Stark shift of singlet HSnCl at 80 kV/cm

Treat singlet HSnCl as a rigid rotor with principal axes a, b and c, ignoring nuclear spin. Its calculated dipole (B3LYP/def2-TZVPPD) is 2.86 D along the a axis and 0.55 D along the b axis. With no angular momentum about the field, a state is a function of the field's direction n = (x, y, z) in the frame (a, b, c). In GHz, with its rounded rotational constants, a coupling of 0.5034 per D·kV/cm and L = −i n×∇ on the unit sphere,

H = 159.1 L_x² + 3.24 L_y² + 3.175 L_z² − 115x − 22y.

Bound its lowest eigenvalue E, and how well 80 kV/cm orients the dipole. All claims are about this model, not about experiment.

Bounds, including derived ones and any figure marked "at least", are rounded outwards (lower ones down, upper ones up), and the field term's minimum is rounded down. Gaps and percentages come from the printed bounds.

The field term alone gives E ≥ −117.086. To use the kinetic energy, take Barta's bound E ≥ min Hψ/ψ with ψ = exp(k·n). The linear part of this local energy is (6.415k_x − 115)x + (162.275k_y − 22)y, when k_z = 0, and the rest is −159.1(n×k)_x² − 3.24(n×k)_y² − 3.175(n×k)_z². Cancelling the linear part, with k ≈ (17.9, 0.136, 0), proves E ≥ −1045, worse than before. The better choice k = (3.9, 0.12, 0) has

Hψ/ψ ≈ −89.982x − 2.527y − 0.046x² + 2.972xy − 48.292y² − 51.571z².

Add 51.58(x² + y² + z² − 1), which is zero, and complete the squares:

51.53(x + 0.02883y − 0.873)² + 3.245(y + 0.01039)² + 0.00856z² − 90.858.

Done in exact fractions, this gives E ≥ −90.86.

From above, k = (4.2, 0.12, 0) has |⟨n⟩| = coth 2|k| − 1/(2|k|) = 0.8810010, with |k| = 4.201714, and energy (0.8810010/4.201714)(3.2075·4.2² + 81.1375·0.12² − 115·4.2 − 22·0.12). Hence E ≤ −89.718.

For a convergent ladder, keep the spherical harmonics up to J, and within the rest replace the field term by its minimum, about −117.086. That lowers H and leaves only shell J + 1 coupled; higher shells lie above 3.175(J + 2)(J + 3) − 117.086. At J = 0 the coupled levels solve E = −115²/[3(−110.7 − E)] − 22²/[3(45.2 − E)], the rest of shell 1 lies at 45.3, and the bound is the least of all these.

J | lower | Ritz (upper) | gap/|E| | time
0 | −142 | 0 | 158% | 6 ms
1 | −132 | −63 | 77% | 5 ms
2 | −116 | −82 | 38% | 6 ms
3 | −97.5 | −88.1 | 10% | 6 ms
4 | −90.31 | −89.49 | 0.91% | 7 ms
5 | −89.775 | −89.722 | 0.059% | 10 ms
6 | −89.7473 | −89.7446 | 0.0030% | 10 ms
7 | −89.746129 | −89.746035 | 0.00010% | 20 ms
8 | −89.746096 | −89.746093 | 3.3×10⁻⁶% | 20 ms

So the exponentials miss E by 1.2% from below and 0.031% from above, and the ladder passes them at J = 4 and J = 5. Second-order perturbation theory, −(115²/6.415 + 22²/162.275)/3 = −688, is too low by at least 590. Harmonic libration about the field, with quanta 27.27 and 45.25, gives half their sum less 117.086, or −80.83, too high by at least 8.9. Taken alone, the dipole along a gives [−89.469, −89.468] and the dipole along b gives [−0.99901, −0.99900]; their sum is too low by at least 0.72.

E is concave in the field, and its slope against the relative field is −√(115² + 22²)⟨cos⟩, for the angle between dipole and field. At 79.2 and 80.8 kV/cm it is at least −88.72827 and −90.76464, against at most −89.74609 midway. So (−88.72827 + 89.74609)/0.01 ≤ √(115² + 22²)⟨cos⟩ ≤ (−89.74609 + 90.76464)/0.01, and for singlet HSnCl ⟨cos⟩ lies in [0.86929, 0.86993]. The last Ritz state has ⟨n⟩ = (0.881, 0.025, 0), uncertified, for a dipole along (0.982, 0.188, 0). The next eigenvalue of this H, 6.415 above E without a field, lies in [−39.36443, −39.36402] by the last row's matrices, which is 50.3816 to 50.3821 above it.

Gaps and ratios use the printed bounds unless stated. Intermediate decimals and uncertified values are each rounded from full precision. The comparisons with E use the table's best bounds, which are tighter than the worked exponentials'.